The spinless Salpeter equation for two quarks of mass 0.5 GeV in a hybrid string potential

In the continuum in three dimensions (ħ = c = 1, r in GeV⁻¹), H = 2√(p² + 0.25) + V(r), with V = √(1.25 + 0.04r²) + 0.05/r. Bound the lowest level E for ℓ = 0, 1 and 3. Gaps are relative to the kinetic energy, without the rest mass.

Bounds are rounded outwards (lower ones down, upper ones up). Gaps and other percentages come from the printed numbers.

Two local substitutes for the root give lower bounds. One is Herbst's inequality, which in the sector ℓ is |p| ≥ C/r with C = 2Γ(ℓ/2 + 1)²/Γ(ℓ/2 + ½)². It's applied after √(p² + 0.25) ≥ s|p| + 0.5√(1 − s²) for any s in [0, 1]. The other uses that the square root is operator monotone: for any φ(r), 0.25 + p² ≥ M = 0.25 + φ′ + (2ℓ + 2)φ/r − φ², so H ≥ V + 2√M if M ≥ 0. From above, the root lies below each tangent (0.25 + p² + μ²)/(2μ), which gives a Schrödinger operator, and Ritz's method can take it exactly in momentum space. All bounds are proved in interval arithmetic. Brackets show the gap to the best bound on the other side.

For ℓ = 0, where the kinetic energy is about 0.237 (uncertified):
- With C = 2/π and s = 0.44, V + 0.88C/r ≥ 1.4675, with its minimum at r ≈ 2.7, and the mass adds about 0.8980, so E ≥ 2.365 (107%).
- φ = 10r/(100 + r²) gives M = 0.25 + 30/(100 + r²) − 120r²/(100 + r²)² and E ≥ 2.597 (8.9%), tightest at r ≈ 4.1.
- φ = 12.3r/(100 + r²) − 0.78r/(25 + r²) gives M = 0.25 − 2.34/(25 + r²) + 36.9/(100 + r²) + 0.9516r²/(25 + r²)² + 19.188r²/((100 + r²)(25 + r²)) − 175.89r²/(100 + r²)² and E ≥ 2.6110 (3.0%), tightest at r ≈ 2.0 and 5.1.
- The best φ solves a Klein–Gordon problem: a validated node count shows 0.25 + p² ≥ max(2.615 − V, 0)²/4, so E ≥ 2.6150 (1.3%).
- The nonrelativistic tangent μ = 0.5 adds 1 to the level of p²/0.5 + V, at most 1.65559, so E ≤ 2.6556 (17%).
- The tangent μ = 0.62 adds about 1.02323 to the level of p²/0.62 + V, at most 1.60678, so E ≤ 2.6301 (6.4%).
- The radial function e^(−0.41r) has ⟨V⟩ ≈ 1.39735 and ⟨p²⟩ = 0.1681, so Jensen's inequality would put its kinetic term below 1.29322. Its momentum density, ∝ p²/(p² + 0.1681)⁴, gives about 1.25791, so E ≤ 2.6553 (17%).
- Polynomials of 4, 6 and 8 terms times e^(−1.2r) give E ≤ 2.624675, 2.618016 and 2.618011 (3.4 s).
So 2.6150 ≤ E ≤ 2.618011, a gap of 1.3%. The last Ritz step gained 0.17% of that.

For ℓ = 1, where the kinetic energy is about 0.381 (uncertified):
- With C = π/2 and s = 0.61, V + 1.22C/r ≥ 1.866, with its minimum at r ≈ 4.1, and the mass adds about 0.7924, so E ≥ 2.658 (62%).
- φ = 11r/(100 + r²) gives M = 0.25 + 55/(100 + r²) − 143r²/(100 + r²)² and E ≥ 2.868 (6.9%), tightest at r ≈ 5.1.
- φ = 13.6r/(100 + r²) − 0.96r/(25 + r²) gives M = 0.25 − 4.8/(25 + r²) + 68/(100 + r²) + 0.9984r²/(25 + r²)² + 26.112r²/((100 + r²)(25 + r²)) − 212.16r²/(100 + r²)² and E ≥ 2.883 (3.0%), tightest at r ≈ 5.8.
- The best φ gives E ≥ 2.8913 (0.82%).
- The nonrelativistic tangent μ = 0.5 adds 1 to the level of p²/0.5 + V, at most 1.97264, so E ≤ 2.9727 (21%).
- The tangent μ = 0.69 adds about 1.05232 to the level of p²/0.69 + V, at most 1.85812, so E ≤ 2.9105 (5.0%).
- The radial function r e^(−0.51r) has ⟨V⟩ ≈ 1.53315 and ⟨p²⟩ = 0.2601, so Jensen's inequality would put its kinetic term below 1.42843. Its momentum density, ∝ p⁴/(p² + 0.2601)⁶, gives about 1.39228, so E ≤ 2.9255 (9.0%).
- Polynomials of 4, 6 and 8 terms times r e^(−r) give E ≤ 2.894620, 2.894444 and 2.894438 (3.4 s).
So 2.8913 ≤ E ≤ 2.894438, a gap of 0.82%. The last Ritz step gained 0.19% of that.

For ℓ = 3, where the kinetic energy is about 0.635 (uncertified):
- With C = 9π/8 and s = 0.76, V + 1.52C/r ≥ 2.5436, with its minimum at r ≈ 6.1, and the mass adds about 0.6499, so E ≥ 3.193 (31%).
- φ = 13r/(100 + r²) gives M = 0.25 + 117/(100 + r²) − 195r²/(100 + r²)² and E ≥ 3.353 (5.9%), tightest at r ≈ 6.7.
- φ = 8r/(100 + r²) + 16r/(400 + r²) gives M = 0.25 + 72/(100 + r²) + 144/(400 + r²) − 80r²/(100 + r²)² − 256r²/((100 + r²)(400 + r²)) − 288r²/(400 + r²)² and E ≥ 3.372 (2.9%), tightest at r ≈ 6.5.
- The best φ gives E ≥ 3.3879 (0.42%).
- The nonrelativistic tangent μ = 0.5 adds 1 to the level of p²/0.5 + V, at most 2.56751, so E ≤ 3.5676 (28%).
- The tangent μ = 0.82 adds about 1.12488 to the level of p²/0.82 + V, at most 2.28512, so E ≤ 3.4100 (3.5%).
- The radial function r³ e^(−0.68r) has ⟨V⟩ ≈ 1.76356 and ⟨p²⟩ = 0.4624, so Jensen's inequality would put its kinetic term below 1.68808. Its momentum density, ∝ p⁸/(p² + 0.4624)¹⁰, gives about 1.64995, so E ≤ 3.4136 (4.0%).
- Polynomials of 4, 6 and 8 terms times r³ e^(−r) give E ≤ 3.390957, 3.390600 and 3.390595 (3.7 s).
So 3.3879 ≤ E ≤ 3.390595, a gap of 0.42%. The last Ritz step gained 0.19% of that.

The step from ℓ = 0 to ℓ = 1 is therefore between 0.2732 and 0.2795 GeV.